Temple's bound for HeH₃⁴⁺ as a trigonal pyramid

Nuclei 1–3 (charge 1) are at height z = 0, 2.4 from the z axis, at azimuths 0°, 120° and 240°; nucleus 4 (charge 2) is at (0,0,4.8). They are held fixed. An electron in ℝ³, at distances r₁, …, r₄ from them, has H = −½Δ − 1/r₁ − 1/r₂ − 1/r₃ − 2/r₄ in atomic units. We enclose its ground energy E from a trial function's mean ⟨H⟩ and variance σ².

Bounds are rounded outwards (lower ones down, upper ones up), and gaps come from the printed numbers. Each basis's ⟨H⟩ and Eckart's numerator are rounded up, and ρ and Eckart's denominator down.

The point group C₃v makes the sites within {1–3} equivalent. The distances, which the sums use unrounded, are
site | to 1 | to 2 | to 3 | to 4 | others' charge/distance, summed | ⟨H⟩ in its 1s orbital
1 | 0 | 4.16 | 4.16 | 5.37 | 0.854 | −1.35
4 | 5.37 | 5.37 | 5.37 | 0 | 0.559 | −2.56

The ground state has no node, so the group leaves it unchanged, and all trial functions below are invariant too. If ρ is at most the next level of that symmetry, then ⟨(H−E)(H−ρ)⟩ ≥ 0, so E ≥ ⟨H⟩ − σ²/(ρ − ⟨H⟩) once ⟨H⟩ < ρ. Birman–Schwinger with N Sturmian shells on each of the 4 sites and a bounded tail certifies these floors under the first three such levels:
N | lowest | second | third | time
2 | −4.51 | −2.73 | −2.01 | 20 ms
4 | −3.39 | −1.69 | −1.37 | 10 ms
6 | −2.96 | −1.53 | −1.26 | 20 ms
8 | −2.76 | −1.50 | −1.22 | 50 ms
12 | −2.64 | −1.49 | −1.19 | 0.4 s
17 | −2.592 | −1.480 | −1.176 | 4.3 s
So take ρ = −1.48.

As a first trial function u, add up
3e^(−0.4r₄²) + 10e^(−2r₄²) + 7e^(−12r₄²).
With T = −½Δ and V = T − H, normalized u has ⟨T⟩ = 1.85, ⟨V⟩ = 4.38, ‖Tu‖² = 12.525, 2⟨Tu,Vu⟩ = 35.224 and ⟨V²⟩ = 32.537. So ⟨H⟩ is in [−2.54, −2.53] and σ² = ‖Hu‖² − ⟨H⟩² ≈ 12.525 − 35.224 + 32.537 − 6.432, from unrounded integrals, is at most 3.41, which gives E ≥ −2.54 − 3.41/1.05 ≥ −5.79.

Now give each site Gaussians with exponents 0.1×2.5ʲ, j = 0–31 for s, 1–10 for p, 1–6 for d and 2–4 for f, and keep their combinations of that symmetry; the interval integrals take 2.1 s. Temple uses the Ritz vector, and Lehmann's bound is Temple's maximized over the basis, which grows in j or in angular momentum, whichever gives the smaller σ². The split is the percentage of σ² within 0.06 of a site, from 0.06 to 0.6, and beyond 0.6 (uncertified).
basis | size | ⟨H⟩ | σ² ≤ | split | Temple | Lehmann | its gap/(−E)
s, j≤3 | 8 | −2.387 | 4.08 | 40/53/7 | −6.89 | −4.92 | 99%
s, j≤6 | 14 | −2.554 | 2.88 | 88/12/<1 | −5.24 | −4.08 | 60%
s, j≤10 | 22 | −2.559 | 0.573 | 99/1/<1 | −3.10 | −3.00 | 17%
s, j≤15 | 32 | −2.5590 | 0.0619 | 96/1/3 | −2.617 | −2.615 | 2.2%
s, j≤20 | 42 | −2.55904 | 0.00834 | 73/3/24 | −2.5668 | −2.5667 | 0.30%
s, j≤25 | 52 | −2.55904 | 0.00289 | 21/8/71 | −2.5618 | −2.5617 | 0.10%
sp, j≤25 | 82 | −2.560252 | 0.000754 | 82/1/17 | −2.56095 | −2.56093 | 0.026%
sp, j≤31 | 94 | −2.560252 | 0.000184 | 23/5/72 | −2.56043 | −2.56041 | 0.0062%
spd, j≤31 | 118 | −2.5602884 | 9.22×10⁻⁵ | 45/8/47 | −2.560374 | −2.560370 | 0.0032%
spdf, j≤31 | 136 | −2.5602896 | 8.95×10⁻⁵ | 47/8/45 | −2.560373 | −2.560369 | 0.0031%
In the last row Temple's bound is 8.95×10⁻⁵/1.08 ≈ 8.3×10⁻⁵ under ⟨H⟩, and beats the Sturmian floor −2.592.

Raising the top exponent from 954 to 93132 divides σ² by 9.3 and lifts Temple's bound by 0.48, while the unrounded ⟨H⟩ moves by 2×10⁻⁵. A missing cusp costs variance in proportion to (charge × ψ)² at the site. The best ψ has |ψ| = 0.00029 at {1–3} and |ψ| = 1.6 at {4}, which, counting every site, predicts shares of <1% and 100%; within 0.06 of the sites, the row s, j≤10 has <1% and 100%. In the row s, j≤3, Lehmann's vector cuts Temple's error, measured from −2.5602896, 1.8-fold although only 65% of it is the wanted state; 8% is the last row's second Ritz state, at −1.48.

Leaving out some of the 136 functions moves the two unrounded bounds as follows:
left out | ⟨H⟩ rises by | Lehmann falls by
j>10 | 2.3×10⁻⁵ | 0.39
exponents up to 0.25 | 0.0048 | 0.0042
p | 0.0012 | 0.00075
d | 3.6×10⁻⁵ | 3.6×10⁻⁵
f | 1.2×10⁻⁶ | 1.6×10⁻⁶
those on {1–3} | 1.5×10⁻⁶ | 3.3×10⁻⁷
those on {4} | 1.1 | no bound is left

The second level's floor from N = 2, −2.73, is under E itself and can't serve as ρ. With ρ = −1.69 from N = 4, Temple's last gap would be 0.00010 in place of 8.3×10⁻⁵. Lehmann's method with two levels under ρ = −1.18 gives E ≥ −2.560352. Its floor for the second level of this symmetry, with the second Ritz value, puts that level in [−1.4796, −1.4768], which is [1.0806, 1.0836] above E. By Eckart's inequality, at most (⟨H⟩ − E)/(ρ − E) ≤ 6.3×10⁻⁵/1.08 ≤ 5.9×10⁻⁵ of the last Ritz vector's squared norm lies outside the true state. Altogether −2.560352 ≤ E ≤ −2.5602896.